Four particles on a line with contact forces, of masses 1, 1, 3 and 3

In the 1D continuum (ħ = 1), four particles with masses 1, 1, 3 and 3 have
H = p₁²/2 + p₂²/2 + p₃²/6 + p₄²/6 − 4δ(x₁₃) − δ(x₁₄) − δ(x₂₃) − δ(x₂₄) − 4δ(x₃₄).
E is the bottom of the spectrum at zero total momentum, with no exchange symmetry imposed. Here xᵢⱼ = xᵢ − xⱼ.

Final and intermediate bounds are rounded outwards (lower ones down, upper ones up). Percentage gaps come from the printed bounds.

1. Pairs. If the momentum k is conjugate to a separation x, the lowest level of ak² − gδ(x) is −g²/(4a). A sum of such terms is at least the sum of their minima, and repulsions can be dropped. If each particle splits its kinetic energy equally among its attractive pairs, they get a = 11/36, 11/36, 11/36, 11/36, 1/9, and E ≥ −(16/(11/36) + 3/(11/36) + 16/(1/9))/4 = −567/11 ≥ −51.55.

2. Local energy. The kinks of ψ = exp(−(3/4)(4|x₁₃| + |x₁₄| + |x₂₃| + |x₂₄| + 8|x₃₄|)) cancel every δ. With the particles in a given order, ψ decays along each gap at a rate that sums the coefficients across it. Let Q = Σ (change of rate at a particle)²/(its mass). With rates in units of 3/4, Hψ/ψ = −(9/32)Q. Up to symmetry the orders are
1234: rates 5, 7, 10; Q = 5² + 2² + 3²/3 + 10²/3 = 196/3
1243: rates 5, 7, 13; Q = 5² + 2² + 6²/3 + 13²/3 = 292/3
1324: rates 5, 10, 10; Q = 5² + 5²/3 + 10²/3 = 200/3
1342: rates 5, 10, 2; Q = 5² + 5²/3 + 8²/3 + 2² = 176/3
1423: rates 5, 13, 13; Q = 5² + 8²/3 + 13²/3 = 308/3
1432: rates 5, 13, 2; Q = 5² + 8²/3 + 11²/3 + 2² = 272/3
2134: rates 2, 7, 10; Q = 2² + 5² + 3²/3 + 10²/3 = 196/3
2143: rates 2, 7, 13; Q = 2² + 5² + 6²/3 + 13²/3 = 292/3
2314: rates 2, 13, 10; Q = 2² + 11²/3 + 3² + 10²/3 = 260/3
2413: rates 2, 10, 13; Q = 2² + 8²/3 + 3² + 13²/3 = 272/3
3124: rates 13, 10, 10; Q = 13²/3 + 3² + 10²/3 = 296/3
3214: rates 13, 13, 10; Q = 13²/3 + 3² + 10²/3 = 296/3
By Barta's inequality the worst order, 1423, gives E ≥ −(9/32)·(308/3) = −231/8 ≥ −28.88.

3. The same ψ as a trial state. An order's weight is its relative multiplicity (1 unless marked) over the product of its rates:
Σ weights = 1/350 + 1/455 + 1/500 + 1/100 + 1/845 + 1/130 + 1/140 + 1/182 + 1/260 + 1/260 + 1/1300 + 1/1690 ≤ 0.047622,
Σ weights·Q = (196/3)/350 + (292/3)/455 + (200/3)/500 + (176/3)/100 + (308/3)/845 + (272/3)/130 + (196/3)/140 + (292/3)/182 + (260/3)/260 + (272/3)/260 + (296/3)/1300 + (296/3)/1690 ≥ 3.7573,
so E ≤ −(9/32)·3.7573/0.047622 ≤ −22.19.

Result: −28.88 ≤ E ≤ −22.19. Relative to the trial state's total binding, 22.19, the gaps are 132% (equal shares) and 30.1% (local energy). Orders equivalent to 1423 hold 2.5% of ψ², and those equivalent to 1342, with the largest weight, hold 21.0%.

The same argument bounds each pair of fragments. Their largest Q add up to one of these values, each shown for one split:
234 and 1: 9²/3 + 9²/3 = 54
134 and 2: 5² + 7²/3 + 12²/3 = 268/3
124 and 3: 1² + 1² + 2²/3 = 10/3
123 and 4: 4² + 1² + 5²/3 = 76/3
34 and 12: 8²/3 + 8²/3 = 128/3
24 and 13: 1² + 1²/3 + 4² + 4²/3 = 68/3
23 and 14: 1² + 1²/3 + 1² + 1²/3 = 8/3
So the break-up threshold is at least −(9/32)·(268/3) ≥ −25.13, which is too low for −22.19 to prove binding.

Second case. Four particles with masses 3, 3, 1 and 1 have
H = p₁²/6 + p₂²/6 + p₃²/2 + p₄²/2 − 4δ(x₁₂) − 3δ(x₁₃) − 3δ(x₁₄) − 2δ(x₂₃) − 3δ(x₂₄) − δ(x₃₄).

1. Pairs. If each particle splits its kinetic energy equally among its pairs, they get a = 1/9, 2/9, 2/9, 2/9, 2/9, 1/3, and E ≥ −(16/(1/9) + 3·9/(2/9) + 4/(2/9) + 1/(1/3))/4 = −573/8 ≥ −71.63.

2. Local energy. The kinks of ψ = exp(−(1/4)(24|x₁₂| + 9|x₁₃| + 9|x₁₄| + 6|x₂₃| + 9|x₂₄| + 2|x₃₄|)) cancel every δ. With rates in units of 1/4, Hψ/ψ = −(1/32)Q. Up to symmetry the orders are
1234: rates 42, 33, 20; Q = 42²/3 + 9²/3 + 13² + 20² = 1184
1243: rates 42, 33, 17; Q = 42²/3 + 9²/3 + 16² + 17² = 1160
1324: rates 42, 41, 20; Q = 42²/3 + 1² + 21²/3 + 20² = 1136
1342: rates 42, 41, 39; Q = 42²/3 + 1² + 2² + 39²/3 = 1100
1423: rates 42, 44, 17; Q = 42²/3 + 2² + 27²/3 + 17² = 1124
1432: rates 42, 44, 39; Q = 42²/3 + 2² + 5² + 39²/3 = 1124
2134: rates 39, 33, 20; Q = 39²/3 + 6²/3 + 13² + 20² = 1088
2143: rates 39, 33, 17; Q = 39²/3 + 6²/3 + 16² + 17² = 1064
2314: rates 39, 44, 20; Q = 39²/3 + 5² + 24²/3 + 20² = 1124
2413: rates 39, 41, 17; Q = 39²/3 + 2² + 24²/3 + 17² = 992
3124: rates 17, 41, 20; Q = 17² + 24²/3 + 21²/3 + 20² = 1028
3214: rates 17, 44, 20; Q = 17² + 27²/3 + 24²/3 + 20² = 1124
By Barta's inequality the worst order, 1234, gives E ≥ −(1/32)·1184 = −37.

3. The same ψ as a trial state.
Σ weights = 1/27720 + 1/23562 + 1/34440 + 1/67158 + 1/31416 + 1/72072 + 1/25740 + 1/21879 + 1/34320 + 1/27183 + 1/13940 + 1/14960 ≤ 0.00045722,
Σ weights·Q = 1184/27720 + 1160/23562 + 1136/34440 + 1100/67158 + 1124/31416 + 1124/72072 + 1088/25740 + 1064/21879 + 1124/34320 + 992/27183 + 1028/13940 + 1124/14960 ≥ 0.50170,
so E ≤ −(1/32)·0.50170/0.00045722 ≤ −34.29.

Result: −37 ≤ E ≤ −34.29. Relative to the trial state's total binding, 34.29, the gaps are 109% (equal shares) and 7.9% (local energy). Orders equivalent to 1234 hold 7.9% of ψ², and those equivalent to 3124, with the largest weight, hold 15.7%.

The same argument bounds each pair of fragments. Their largest Q add up to one of these values, each shown for one split:
234 and 1: 15²/3 + 4² + 11² = 212
134 and 2: 18²/3 + 7² + 11² = 278
124 and 3: 33²/3 + 15²/3 + 18² = 762
123 and 4: 33²/3 + 18²/3 + 15² = 696
34 and 12: 2² + 2² + 24²/3 + 24²/3 = 392
24 and 13: 9²/3 + 9² + 9²/3 + 9² = 216
23 and 14: 6²/3 + 6² + 9²/3 + 9² = 156
So the break-up threshold is at least −(1/32)·762 ≥ −23.82, and the cluster is bound by at least 10.47.

Third case. Four particles with masses 3, 3, 1 and 1 have
H = p₁²/6 + p₂²/6 + p₃²/2 + p₄²/2 − 6δ(x₁₃) − δ(x₁₄) − 6δ(x₂₃) + δ(x₂₄) − δ(x₃₄).

1. Pairs. If each particle splits its kinetic energy equally among its attractive pairs, they get a = 1/4, 1/3, 1/3, 5/12, and E ≥ −(36/(1/4) + 1/(1/3) + 36/(1/3) + 1/(5/12))/4 = −64.35.

2. Local energy. The kinks of ψ = exp(−(1/4)(18|x₁₃| + 3|x₁₄| + 18|x₂₃| − 3|x₂₄| + 2|x₃₄|)) cancel every δ. With rates in units of 1/4, Hψ/ψ = −(1/32)Q. Up to symmetry the orders are
1234: rates 21, 36, 2; Q = 21²/3 + 15²/3 + 34² + 2² = 1382
1243: rates 21, 36, 38; Q = 21²/3 + 15²/3 + 2² + 38² = 1670
1324: rates 21, 23, 2; Q = 21²/3 + 2² + 21²/3 + 2² = 302
1342: rates 21, 23, 15; Q = 21²/3 + 2² + 8² + 15²/3 = 290
1423: rates 21, 17, 38; Q = 21²/3 + 4² + 21²/3 + 38² = 1754
1432: rates 21, 17, 15; Q = 21²/3 + 4² + 2² + 15²/3 = 242
2134: rates 15, 36, 2; Q = 15²/3 + 21²/3 + 34² + 2² = 1382
2143: rates 15, 36, 38; Q = 15²/3 + 21²/3 + 2² + 38² = 1670
2314: rates 15, 17, 2; Q = 15²/3 + 2² + 15²/3 + 2² = 158
2413: rates 15, 23, 38; Q = 15²/3 + 8² + 15²/3 + 38² = 1658
3124: rates 38, 23, 2; Q = 38² + 15²/3 + 21²/3 + 2² = 1670
3214: rates 38, 17, 2; Q = 38² + 21²/3 + 15²/3 + 2² = 1670
By Barta's inequality the worst order, 1423, gives E ≥ −(1/32)·1754 = −877/16 ≥ −54.82.

3. The same ψ as a trial state.
Σ weights = 1/1512 + 1/28728 + 1/966 + 1/7245 + 1/13566 + 1/5355 + 1/1080 + 1/20520 + 1/510 + 1/13110 + 1/1748 + 1/1292 ≤ 0.0064877,
Σ weights·Q = 1382/1512 + 1670/28728 + 302/966 + 290/7245 + 1754/13566 + 242/5355 + 1382/1080 + 1670/20520 + 158/510 + 1658/13110 + 1670/1748 + 1670/1292 ≥ 5.5445,
so E ≤ −(1/32)·5.5445/0.0064877 ≤ −26.70.

Result: −54.82 ≤ E ≤ −26.70. Relative to the trial state's total binding, 26.70, the gaps are 141% (equal shares) and 105% (local energy). Orders equivalent to 1423 hold 1.1% of ψ², and those equivalent to 2314, with the largest weight, hold 30.2%.

The same argument bounds each pair of fragments. Their largest Q (0 for one without attraction) add up to one of these values, each shown for one split:
234 and 1: 20² + 21²/3 + 1² = 548
124 and 3: 3²/3 + 6² + 3²/3 = 42
123 and 4: 18²/3 + 18²/3 + 36² = 1512
34 and 12: 2² + 2² = 8
24 and 13: 18²/3 + 18² = 432
23 and 14: 18²/3 + 18² + 3²/3 + 3² = 444
So the break-up threshold is at least −(1/32)·1512 = −47.25, which is too low for −26.70 to prove binding.